A particle in a floor plan of eleven rectangles

· A · · ·
· B C D E
F G H · ·
· I J K ·

The columns are 1, 1, 2, 2 and 4 wide, and the rows, from the top, 2, 3, 3 and 1 high. Bound the lowest eigenvalue λ of the continuum −∇² in the lettered region, with ψ = 0 on its walls. Then bound the probabilities of some well-occupied rectangles.

Bounds, including those on probabilities, are rounded outwards (lower ones down, upper ones up). Gaps and the probabilities' ranges come from the printed bounds.

Enlarging the region lowers λ, so the enclosing 10×9 box gives λ ≥ π²(1/100 + 1/81) ≥ 0.2205. Rounding it into a disc of the same area 46 also lowers it (Faber–Krahn), so λ ≥ 2.4048²π/46 ≥ 0.3949. Along a wall-to-wall chord of length ℓ, the kinetic energy is at least π²/ℓ² per unit probability. Summed over the axis-parallel chords through a point, 1/ℓ² is 1/81 + 1/81 = 2/81 in B; 1/81 + 1/49 = 130/3969 in C; 1/81 + 1/25 = 106/2025 in I; 1/49 + 1/25 = 74/1225 in J; 1/81 + 1/16 = 97/1296 in G; 1/49 + 1/16 = 65/784 in H; and no less in A, D, E, F and K. So λ ≥ 2π²/81 ≥ 0.2436.

The inscribed 9×3 rectangle BCDE gives λ ≤ 10π²/81 ≤ 1.219. A better trial state mixes the normalized ground states of three rectangles, each extended by zero: u₁ on BCDE (9×3, level 1.219), u₂ on BCGHIJ (3×7, level 1.299) and u₃ on FGH (4×3, level 1.714). Where they overlap, (∫uᵢuⱼ, ∫∇uᵢ·∇uⱼ) is (0.178, 0.0577) for u₁u₂; (0.640, 0.525) for u₂u₃. These are rounded to the safe side, and ψ = 10u₁ + 9u₂ + 3u₃ has ∫ψ² ≥ 256.6 and ∫|∇ψ|² ≤ 281.281, so λ ≤ 1.097.

Hersch's method gives each shared edge its own number p, and adds p∫ψ² over that edge to the energy on one side and −p∫ψ² on the other, which changes nothing in total. Each rectangle then separates into intervals with these Robin coefficients at their ends (∞ at walls), and λ is at least the lowest rectangle's level. The table gives each interval's two coefficients and its ground state, with rounded constants and coordinates measured within the rectangle, and adds up the exact levels, each rounded down.

rectangle | x ends: ground state | y ends: ground state | level ≥
A | (∞, ∞): sin(πx) | (−3, ∞): sinh(3.00(2−y)) | 9.869 − 9.000 = 0.869
B | (∞, −0.6): sin(1.05x) | (−0.5, 3): sinh(0.454(3−y) + 0.15) | 1.108 − 0.206 = 0.902
C | (0.6, 0.5): cos(0.679x − 0.72) | (0.2, ∞): sin(0.627(3−y)) | 0.461 + 0.392 = 0.853
D | (−0.5, 0.5): exp(−0.5x) | (∞, ∞): sin(πy/3) | −0.250 + 1.096 = 0.846
E | (−0.5, ∞): sinh(0.479(4−x)) | (∞, ∞): sin(πy/3) | −0.230 + 1.096 = 0.866
F | (∞, −1): x | (∞, ∞): sin(πy/3) | 1.096
G | (1, −0.2): cos(0.686x − 0.97) | (1.5, 0.5): sin(0.619y + 0.39) | 0.470 + 0.383 = 0.853
H | (0.2, ∞): sin(0.895(2−x)) | (0.8, −0.2): sin(0.158y + 0.19) | 0.801 + 0.024 = 0.825
I | (∞, 0.1): sin(1.63x) | (∞, −1.5): sinh(1.29y) | 2.663 − 1.659 = 1.004
J | (−0.1, 3): sin(0.604(2−x) + 0.20) | (∞, −0.8): sin(0.759y) | 0.364 + 0.576 = 0.940
K | (−3, ∞): sinh(3.00(2−x)) | (∞, ∞): sin(πy) | −9.000 + 9.869 = 0.869

Hence λ ≥ 0.825, set by H. Subdividing tightens this. Each row below uses the optimal p on its grid for the lower bound, and Rayleigh–Ritz with piecewise biquadratic functions for the upper one. Graded parts grow as 1:3:5:… from both ends.

parts per side | numbers p | functions | lower | upper | gap/upper | time
1 | 12 | 25 | 0.855 | 0.968 | 12% | 6 ms
2 equal | 68 | 137 | 0.886 | 0.953 | 7.0% | 10 ms
4 equal | 312 | 625 | 0.915 | 0.947 | 3.4% | 30 ms
8 equal | 1328 | 2657 | 0.930 | 0.945 | 1.6% | 0.1 s
8 graded | 1328 | 2657 | 0.9361 | 0.9429 | 0.72% | 0.1 s
16 graded | 5472 | 10945 | 0.9406 | 0.9426 | 0.21% | 0.5 s

The certificate's 0.825 closes 79% of the gap between Faber–Krahn's 0.3949 and the upper bound 0.9426.

Add a potential ±v where the ground state has probability P. As a trial state it gives λ(±v) ≤ λ ± vP, so with λ ≤ 0.9426, Hersch's lower bounds on λ(+v) and λ(−v) confine P.

place | v | λ(+v) ≥ | λ(−v) ≥ | proved range of P | best trial state
C | 0.1 | 0.9712 | 0.9027 | 28.6% to 39.9% | 34.2%
H | 0.1 | 0.9674 | 0.9071 | 24.8% to 35.5% | 30.2%
G | 0.2 | 0.9669 | 0.9041 | 12.1% to 19.3% | 15.6%
D | 0.2 | 0.9553 | 0.9135 | 6.3% to 14.6% | 9.9%